Moment hierarchy for the mixed-spin (1, 1/2) Heisenberg model on the dice lattice with the diagonals of its squares, J = (−1, 1, 0.3)

Spins 1 (A sites) and 1/2 (B sites) sit on the infinite dice lattice with the diagonals of its squares. Its 2D cell has three sites (A, B1, B2), and B1(1,0) is B1 shifted by (1,0) cells. Each cell's twelve bonds form three symmetry classes:
class 1, J₁ = −1: A–B1, A–B1(1,0), A–B1(0,1), A–B2, A–B2(0,1), A–B2(−1,1) (making a connected net)
class 2, J₂ = 1: B1–B2, B1–B2(−1,0), B1–B2(−1,1) (diagonals, making a connected net)
class 3, J₃ = 0.3: A–A(1,0), A–A(0,1), A–A(1,−1) (diagonals, making a connected net)
H = Σ J Sᵢ·Sⱼ counts each bond once, with ħ = 1. Bound the ground-state energy per site, e.

Bounds and proved ranges are rounded outwards (lower ends down, upper ends up), and a tiny safety margin can shift even round values. Gaps and percentages come from the printed numbers.

Let c₁, c₂, c₃ be the means of ⟨S·S⟩ over each class. Then e = −2c₁ + c₂ + 0.3 c₃. Squares give a first bound. Their four-spin terms cancel by S×S = iS, and an unbonded pair is given its extreme S·S.
Let S be B1's spin, and L₁ the sum over A, A(−1,0), A(0,−1) and L₂ the sum over B2, B2(−1,0), B2(−1,1). For U = 2.95 S − 0.5 L₁ + 0.42 L₂ + iS×(L₁ − 0.84 L₂) and V = −1.48 + S·(L₁ − 0.84 L₂),
  0 ≤ U†·U + V² = 8.717275 − 13.81 S·L₁ + 8.5092 S·L₂ + L₁² − 1.68 L₁·L₂ + 0.7056 L₂².
On average S·L₁ = 3c₁, S·L₂ = 3c₂, L₁² = 6 + 6c₃, L₁·L₂ ≥ −3 + 6c₁ and L₂² ≤ 3.75, so −51.51 c₁ + 25.5276 c₂ + 6c₃ ≥ −22.403275.
At the same site, for U = −0.22 S − 0.5 L₁ − 0.21 L₂ + iS×(L₁ + 0.43 L₂) and V = 0.11 + S·(L₁ + 0.43 L₂),
  0 ≤ U†·U + V² = 0.0484 − 1.12 S·L₁ + 0.0107 S·L₂ + L₁² + 0.855 L₁·L₂ + 0.182775 L₂².
On average S·L₁ = 3c₁, S·L₂ = 3c₂, L₁² = 6 + 6c₃, L₁·L₂ ≤ 1.5 + 6c₁ and L₂² ≤ 3.75, so 1.77 c₁ + 0.0321 c₂ + 6c₃ ≥ −1282609/160000.
Multiplying by 0.0392 and 0.0108 and adding gives e ≥ −0.96479 + R, with the remainder R = 0.00008 c₁ − 0.00103 c₂ (rounded away from zero). Since c₁ ≥ −1 and c₂ ≤ 1/4, R ≥ −0.00034. So e ≥ −0.9652.

Any state bounds e from above. These repeat a unit along the given cell vectors, perhaps with commuting or disjoint gates on top, so that interval arithmetic can evaluate them on the infinite lattice.
optimized unit | repeated by | e ≤
six unentangled spins | (1,0) (1,−2) | −0.5166
six spins with 24 commuting gates exp(−iθSᶻSᶻ), one a bond, in local axes | (1,0) (1,−2) | −0.6235
two 12-site clusters | (2,0) (2,−4) | −0.6115
two 12-site clusters joined by four 4-site and two 2-site gates | (2,0) (2,−4) | −0.6337

The matrix ⟨P†Q⟩ over any list of operators is positive semidefinite in every state. A ground state averaged over symmetries keeps its energy, so entries can be equated under translations and 12 point operations, and many vanish or coincide by spin symmetries and time reversal. Optimizing over the remaining entries, or moments, is a semidefinite program, whose dual certificate is verified in interval arithmetic. Lists are centred on A and B1, with 1 included, and reach is the sum of an operator's sites' distances from the centre, in bonds. For example, with A, B1, A(1,0) as sites 0 to 2, the matrix's real part, summed over components, includes
P \ Q | S₀ | S₁ | S₂ | iS₀×S₁ | iS₀×S₂
S₀ | 2 | c₁ | c₃ | −c₁ | −c₃
S₁ | c₁ | 3/4 | ⟨S₁·S₂⟩ | c₁ | 0
S₂ | c₃ | ⟨S₁·S₂⟩ | 2 | 0 | c₃
iS₀×S₁ | −c₁ | c₁ | 0 | 1 − (1/2)c₁ | 2⟨S₁·S₂⟩ − Re⟨(S₀·S₁)(S₀·S₂)⟩
iS₀×S₂ | −c₃ | 0 | c₃ | 2⟨S₁·S₂⟩ − Re⟨(S₀·S₁)(S₀·S₂)⟩ | 4 − c₃ − ⟨(S₀·S₂)²⟩

rung | operators added (how many at each centre) | moments | e ≥ | relative gap to −0.6337 | uncertified c₁, c₂, c₃ | seconds
1 | Sᵢ to reach 1 (13+7) | 9 | −1.2834 | 103% | 0.33, −0.42, −0.67 | <0.1
2 | Sᵢ to reach 3 (91+64) | 65 | −1.2834 | 103% | 0.33, −0.42, −0.67 | <0.1
3 | Sᵢ·Sⱼ on bonds to reach 3 (84+45) | 203 | −0.8952 | 41% | 0.16, −0.40, −0.56 | 0.2
4 | Sᵢ×Sⱼ on bonds to reach 3 (84+45) | 443 | −0.7393 | 17% | 0.17, −0.25, −0.48 | 0.6
5 | rank-2 SᵢSⱼ on bonds to reach 3 (84+45) | 443 | −0.7391 | 17% | 0.17, −0.25, −0.48 | 0.6
6 | products of spins two steps apart to reach 2 (216+72) | 1275 | −0.7102 | 12% | 0.16, −0.26, −0.46 | 2
7 | three-spin products to reach 2 (264+60) | 2253 | −0.7064 | 11% | 0.16, −0.26, −0.47 | 12
Rank 2 is the symmetric traceless part of the tensor product, and pairs two steps apart get all three products. Three-spin products live on connected triples, as Sᵢ(Sⱼ·Sₖ) and Sᵢ·(Sⱼ×Sₖ). Here and below, a list inherits the bound of any list that it contains, where that is higher than its own solve gave.

Starting from rung 6's −0.7102, each group of operators is either dropped or extended by one shell, and the extensions' gains were used to choose rung 7:
operators | e ≥ if dropped | next reach (how many) | moments | e ≥ if extended
Sᵢ | −0.7572 | 4 (157+121) | 1321 | −0.7075
Sᵢ·Sⱼ on bonds | −0.7240 | 4 (144+78) | 1589 | −0.7102
Sᵢ×Sⱼ on bonds | −0.7356 | 4 (144+78) | 1896 | −0.7097
rank-2 SᵢSⱼ on bonds | −0.7103 | 4 (144+78) | 2210 | −0.7102
products of spins two steps apart | −0.7391 | not run | – | –
three-spin products | absent | 2 (264+60) | 2253 | −0.7064
Dropping Sᵢ costs most, 0.047 or 61% of that rung's gap. Of the extensions that were run, that of three-spin products gains most, 0.0038 or 5.0% of that rung's gap. Adding Sᵢ·Sⱼ on bonds gained 0.3882 at first, but only 0.0138 of that is lost by dropping them now.

Rung 7 raises the −0.9652 worked out above to −0.7064, with a separate certificate that isn't printed. So −0.7064 ≤ e ≤ −0.6337, which is 0.1171 to 0.1898 below the unentangled state's −0.5166. Minimizing and maximizing a mean under rung 6 and e ≤ −0.6337 bounds it too.
symmetry-averaged mean | rung 7, uncertified | best trial state | proved range
c₁ | 0.155 | 0.173 | 0.031 to 0.292
c₂ | −0.257 | −0.178 | −0.381 to −0.027
c₃ | −0.465 | −0.364 | −0.643 to 0.133
S·S on A–B2(1,0) (2 steps) | −0.391 | not run | −0.595 to 0.021
S·S on A–B1(−1,0) (2 steps) | 0.089 | not run | −0.188 to 0.235
S·S on A–B2(2,0) (3 steps) | 0.103 | not run | −0.417 to 0.357
S·S on A–B1(−1,−1) (3 steps) | −0.298 | not run | not run
S·S on A–B2(−2,−1) (4 steps) | 0.130 | not run | not run

At other values of J₃, rung 6 and a state with commuting gates, its repeating unit and angles chosen afresh for each row, give these bounds, beside the rung's uncertified means:
J₃ | e ≥ | e ≤ | relative gap | c₁ | c₂ | c₃ | S·S on A–B2(1,0)
−0.3 | −1.0688 | −1.0499 | 1.8% | 0.38 | −0.004 | 0.99 | 0.37
−0.1 | −0.8709 | −0.8499 | 2.5% | 0.38 | −0.01 | 0.98 | 0.36
0.1 | −0.6802 | −0.6499 | 4.7% | 0.37 | −0.03 | 0.86 | 0.27
0.5 | −0.8091 | −0.7030 | 15% | 0.13 | −0.28 | −0.53 | −0.32
0.7 | −0.9195 | −0.7874 | 17% | 0.10 | −0.31 | −0.58 | −0.24
1.1 | −1.1600 | −1.0053 | 15% | 0.07 | −0.35 | −0.62 | −0.15